O(3) quantum rotors on the cross-linked ladder

Each site of the infinite cross-linked ladder (two legs, with both diagonals in every square) has a unit vector n with 3 components, whose squared angular momentum L² has levels l(l + 1). A site has 2 leg bonds, 1 rung bond and 2 diagonal bonds.
H = ½ Σ L_i² − Σ_leg n_i·n_j − 2 Σ_rung n_i·n_j − 2 Σ_diagonal n_i·n_j.
Bound the ground-state energy per site, e.

Bounds are rounded outwards (lower ones down, upper ones up). Gaps come from the printed bounds.

Write the coupling as −4n·γn, where the matrix γ has 1/8 on leg bonds, 1/4 on rung bonds and 1/4 on diagonal bonds. Then −1 ≤ γ ≤ 1, and dropping L² gives e ≥ −4. Next give each bond the share |γ_ij| of its ends' kinetic energy. Its ground state is rotation invariant, and there it is |γ_ij| times the pendulum L² − 8 cos θ, with cos θ = n_i·n_j, which is tridiagonal on the zonal harmonics C_l, since cos θ C_l = ((l + 1)C_(l+1) + l C_(l−1))/(2l + 1). Its off-diagonal entries are negative, so putting any positive numbers in place of the C_l bounds it by the least ratio of a row's value to its C_l. Successive ratios C_l/C_(l−1) = 0.565, 0.338, 0.219, 0.178, 1, 1, … give at least −4.524. The shares add up to ½ per site, so e ≥ −2.262.

Completing a square gives L_i² ≥ div F_i − F_i² for any tangent field F_i. For a matrix B = b(γ), let F_i be the part of (Bn)_i tangent to the sphere, and s = n_i·(Bn)_i. Then L_i² ≥ 2(B_ii − s) + s² − (Bn)_i², and s² − 2s ≥ −1. What is left of H is a quadratic form in unit vectors, which its extreme eigenvalue bounds, so
e ≥ tr b − 1/2 − ½ max(b² + 8γ),
with the trace taken per site and the maximum over −1 ≤ γ ≤ 1. Closed walks, with steps u = 1/8, v = 1/4 and w = 1/4, give tr γ² = 2u² + v² + 2w² = 7/32, tr γ³ = 12uvw = 3/32, tr γ⁴ = 6u⁴ + 12u²v² + 36u²w² + v⁴ + 12v²w² + 6w⁴ = 251/2048 and tr γ⁵ = 120u³vw + 40uv³w + 120uvw³ = 95/1024, while tr γ = 0.
b = 2.31 − 1.73γ has tr b = 2.31 and b² + 8γ = 5.3361 + 0.0074γ + 2.9929γ² ≤ 8.337, so e ≥ −2.359.
b = 2.81 − 1.67γ − 0.89γ² has tr b ≈ 2.61531 and b² + 8γ = 7.8961 − 1.3854γ − 2.2129γ² + 2.9726γ³ + 0.7921γ⁴ ≤ 8.064, so e ≥ −1.917.
b = 2.83 − 1.5γ − 0.73γ² − 0.4γ³ has tr b ≈ 2.63281 and b² + 8γ = 8.0089 − 0.49γ − 1.8818γ² − 0.074γ³ + 1.7329γ⁴ + 0.584γ⁵ + 0.16γ⁶ ≤ 8.042, so e ≥ −1.889.
The spherical model's b = √(8 − 8γ) has tr b ≥ 2.6797 by Gauss quadrature, so e ≥ −1.821, which is the spin-wave energy less 1/2.

From above, independent rotors with |ψ|² = exp(κ cos θ) have ⟨cos θ⟩ = m(κ) = coth κ − 1/κ and energy ¼κm − 4m². At κ = 5.1, m = 0.8040 and e ≤ −1.560. The bound from a Jastrow state, |ψ|² = exp(−0.49 × potential energy), is only −0.492. If |ψ|² is the distribution of the directions of correlated Gaussian vectors, the bound is only −1.189.

The table collects the lower bounds, by the degree of b. Gaps to −1.560 are relative to the best trial state's |e|, 1.560.
method | e ≥ | gap | seconds
single bonds | −2.262 | 45% | –
degree 1 | −2.359 | 51% | 0.004
degree 2 | −1.917 | 23% | 0.005
degree 3 | −1.889 | 21% | 0.006
degree 5 | −1.848 | 18% | 0.01
degree 8 | −1.830 | 17% | 0.05
square root | −1.821 | 17% | 0.1
So −1.821 ≤ e ≤ −1.560. Second-order perturbation theory gives −(1 + 1/2 × 4 + 4)/6 ≈ −1.167, above a trial state. Spin waves give −4 + 2.680 ≈ −1.32, above a trial state.

With the coupling scaled, and the better lower bound's gap relative to the size of the upper bound:
factor | e ≥ (bonds) | e ≥ (square root) | e ≤ | state | gap
1/8 | −0.0791 | −0.0345 | −0.0171 | Jastrow | 102%
1/4 | −0.279 | −0.159 | −0.068 | Gaussian | 134%
1/2 | −0.855 | −0.606 | −0.401 | product | 51%
2 | −5.44 | −4.72 | −4.38 | product | 7.8%
4 | −12.26 | −11.15 | −10.72 | product | 4.0%
16 | −56.29 | −53.79 | −53.06 | product | 1.4%